Moment hierarchy for the spin-1/2 Heisenberg model on a modulated square lattice, J = (1, 0.2, 0.8, −0.3)

Spins 1/2 sit on an infinite square lattice with a periodic pattern of couplings. Its 2D cell has four sites (A1, A2, B1, B2), and A2(0,−1) is A2 shifted by (0,−1) cells. Each cell's eight bonds form four symmetry classes:
class 1, J₁ = 1: A1–A2, A1–A2(0,−1) (making chains)
class 2, J₂ = 0.2: A1–B1, A2–B2(1,0) (making dimers)
class 3, J₃ = 0.8: B1–B2, B1–B2(0,−1) (making chains)
class 4, J₄ = −0.3: A1–B1(1,0), A2–B2 (making dimers)
H = Σ J Sᵢ·Sⱼ counts each bond once, with ħ = 1. Bound the ground-state energy per site, e.

Bounds and proved ranges are rounded outwards (lower ends down, upper ends up). Gaps and percentages come from the printed numbers.

Let c₁, c₂, c₃, c₄ be the means of ⟨S·S⟩ over each class. Then e = 0.5 c₁ + 0.1 c₂ + 0.4 c₃ − 0.15 c₄. Adding angular momenta shows −c₄ ≥ −1/4 on a bond, 2c₁ ≥ −1 on a two-arm star (A1, A2, A2(0,−1)), 2c₃ ≥ −1 on a two-arm star (B1, B2, B2(0,−1)) and 2c₁ + c₂ ≥ −5/4 on a three-arm star (A1, A2, B1, A2(0,−1)). Multiplying by 0.15, 0.15, 0.2 and 0.1 and summing gives e ≥ −0.5125.

Any state bounds e from above. These repeat a unit along the given cell vectors, perhaps with commuting or disjoint gates on top, so that interval arithmetic can evaluate them on the infinite lattice.
optimized unit | repeated by | e ≤
16 unentangled spins | (4,0) (0,1) | −0.2380
four spins with 8 commuting gates exp(−iθSᶻSᶻ), one a bond, in local axes | (1,0) (0,1) | −0.3707
two 12-site clusters | (2,−2) (1,2) | −0.3869
two 10-site clusters joined by three 4-site gates | (1,0) (0,5) | −0.3973

The matrix ⟨P†Q⟩ over any list of operators is positive semidefinite in every state. A ground state averaged over symmetries keeps its energy, so entries can be equated under translations and 4 point operations, and many vanish or coincide by spin symmetries and time reversal. Optimizing over the remaining entries, or moments, is a semidefinite program, whose dual certificate is verified in interval arithmetic. Lists are centred on A1 and B1, with 1 included, and reach is the sum of an operator's sites' distances from the centre, in bonds. For example, with A1, A2, B1 as sites 0 to 2, the matrix's real part, summed over components, includes
P \ Q | S₀ | S₁ | S₂ | iS₀×S₁ | iS₀×S₂
S₀ | 3/4 | c₁ | c₂ | −c₁ | −c₂
S₁ | c₁ | 3/4 | ⟨S₁·S₂⟩ | c₁ | 0
S₂ | c₂ | ⟨S₁·S₂⟩ | 3/4 | 0 | c₂
iS₀×S₁ | −c₁ | c₁ | 0 | 3/8 − (1/2)c₁ | (1/2)⟨S₁·S₂⟩
iS₀×S₂ | −c₂ | 0 | c₂ | (1/2)⟨S₁·S₂⟩ | 3/8 − (1/2)c₂

rung | operators added (how many at each centre) | moments | e ≥ | relative gap to −0.3973 | uncertified c₁, c₂, c₃, c₄ | seconds
1 | Sᵢ to reach 1 (5+5) | 10 | −0.7142 | 80% | −0.74, 0.46, −0.74, 0.64 | <0.1
2 | Sᵢ to reach 4 (41+41) | 100 | −0.7142 | 80% | −0.74, 0.46, −0.74, 0.64 | <0.1
3 | Sᵢ·Sⱼ on bonds to reach 3 (16+16) | 148 | −0.5296 | 33% | −0.57, 0.09, −0.57, 0.17 | <0.1
4 | Sᵢ×Sⱼ on bonds to reach 5 (36+36) | 409 | −0.4250 | 7.0% | −0.45, −0.06, −0.45, 0.08 | 0.2
5 | rank-2 SᵢSⱼ on bonds to reach 3 (16+16) | 409 | −0.4250 | 7.0% | −0.45, −0.06, −0.45, 0.08 | 0.2
6 | products of spins two steps apart to reach 2 (42+42) | 929 | −0.4231 | 6.5% | −0.45, −0.04, −0.45, 0.08 | 0.6
7 | three-spin products to reach 2 (24+24) | 1287 | −0.4215 | 6.1% | −0.45, −0.04, −0.45, 0.07 | 1
8 | Sᵢ to reach 7 (113+113); Sᵢ·Sⱼ on bonds to reach 5 (36+36); Sᵢ×Sⱼ on bonds to reach 7 (64+64); rank-2 SᵢSⱼ on bonds to reach 5 (36+36); three-spin products to reach 4 (88+88) | 4447 | −0.4154 | 4.6% | −0.45, −0.04, −0.45, 0.06 | 40
Rank 2 is the symmetric traceless part of the tensor product, and pairs two steps apart get all three products. Three-spin products live on connected triples, as Sᵢ(Sⱼ·Sₖ) and Sᵢ·(Sⱼ×Sₖ). The levels of a two-arm star require 2c₁ ≥ −1, but rungs 1, 2 and 3 have −1.48, −1.48 and −1.14. Rung 4 has −0.90.

Starting from rung 7's −0.4215, each group of operators is either dropped or extended by one shell, and the extensions' gains were used to choose rung 8:
operators | e ≥ if dropped | next reach (how many) | moments | e ≥ if extended
Sᵢ | −0.4395 | 5 (61+61) | 1705 | −0.4196
Sᵢ·Sⱼ on bonds | −0.4215 | 5 (36+36) | 1487 | −0.4214
Sᵢ×Sⱼ on bonds | −0.4381 | 7 (64+64) | 1819 | −0.4194
rank-2 SᵢSⱼ on bonds | −0.4215 | 5 (36+36) | 1487 | −0.4215
products of spins two steps apart | −0.4225 | 4 (138+138) | 2389 | −0.4209
three-spin products | −0.4231 | 3 (72+72) | 1569 | −0.4195
Dropping Sᵢ costs most, 0.018 or 74% of that rung's gap. Adding Sᵢ·Sⱼ on bonds gained 0.1846 at first, but none of that is lost by dropping them now.

Rung 8 raises the −0.5125 worked out above to −0.4154, with a separate certificate that isn't printed. So −0.4154 ≤ e ≤ −0.3973, which is 0.1593 to 0.1774 below the unentangled state's −0.2380. Diagonalizing 20 sites with periods (2,−1) (1,2) gives an uncertified −0.4091. Minimizing and maximizing a mean under rung 7 and e ≤ −0.3973 bounds it too.
symmetry-averaged mean | rung 8, uncertified | best trial state | proved range
c₁ | −0.447 | −0.438 | −0.459 to −0.387
c₂ | −0.038 | 0.059 | −0.263 to 0.187
c₃ | −0.447 | −0.437 | not run
c₄ | 0.061 | 0.061 | −0.159 to 0.195
S·S on A1–B2 (2 steps) | −0.019 | not run | −0.234 to 0.164
S·S on A1–B2(1,0) (2 steps) | −0.015 | not run | −0.233 to 0.165
S·S on A1–A2(1,0) (3 steps) | 0.099 | not run | ≥ −0.313
S·S on A1–A2(−1,0) (3 steps) | 0.105 | not run | not run
S·S on A1–A1(1,1) (4 steps) | −0.101 | not run | not run

At other values of J₂, rung 7 and a state with commuting gates, its repeating unit and angles chosen afresh for each row, give these bounds, beside the rung's uncertified means:
J₂ | e ≥ | e ≤ | relative gap | c₁ | c₂ | c₃ | c₄ | S·S on A1–B2
−0.4 | −0.4560 | −0.4162 | 9.6% | −0.44 | 0.16 | −0.44 | 0.16 | −0.17
−0.2 | −0.4407 | −0.4000 | 10% | −0.45 | 0.14 | −0.45 | 0.15 | −0.16
0 | −0.4273 | −0.3848 | 11% | −0.45 | 0.12 | −0.45 | 0.13 | −0.13
0.4 | −0.4317 | −0.3754 | 15% | −0.45 | −0.15 | −0.44 | 0.01 | 0.06
0.6 | −0.4504 | −0.4012 | 12% | −0.43 | −0.23 | −0.43 | −0.04 | 0.11
1 | −0.5154 | −0.4637 | 11% | −0.36 | −0.41 | −0.35 | −0.09 | 0.16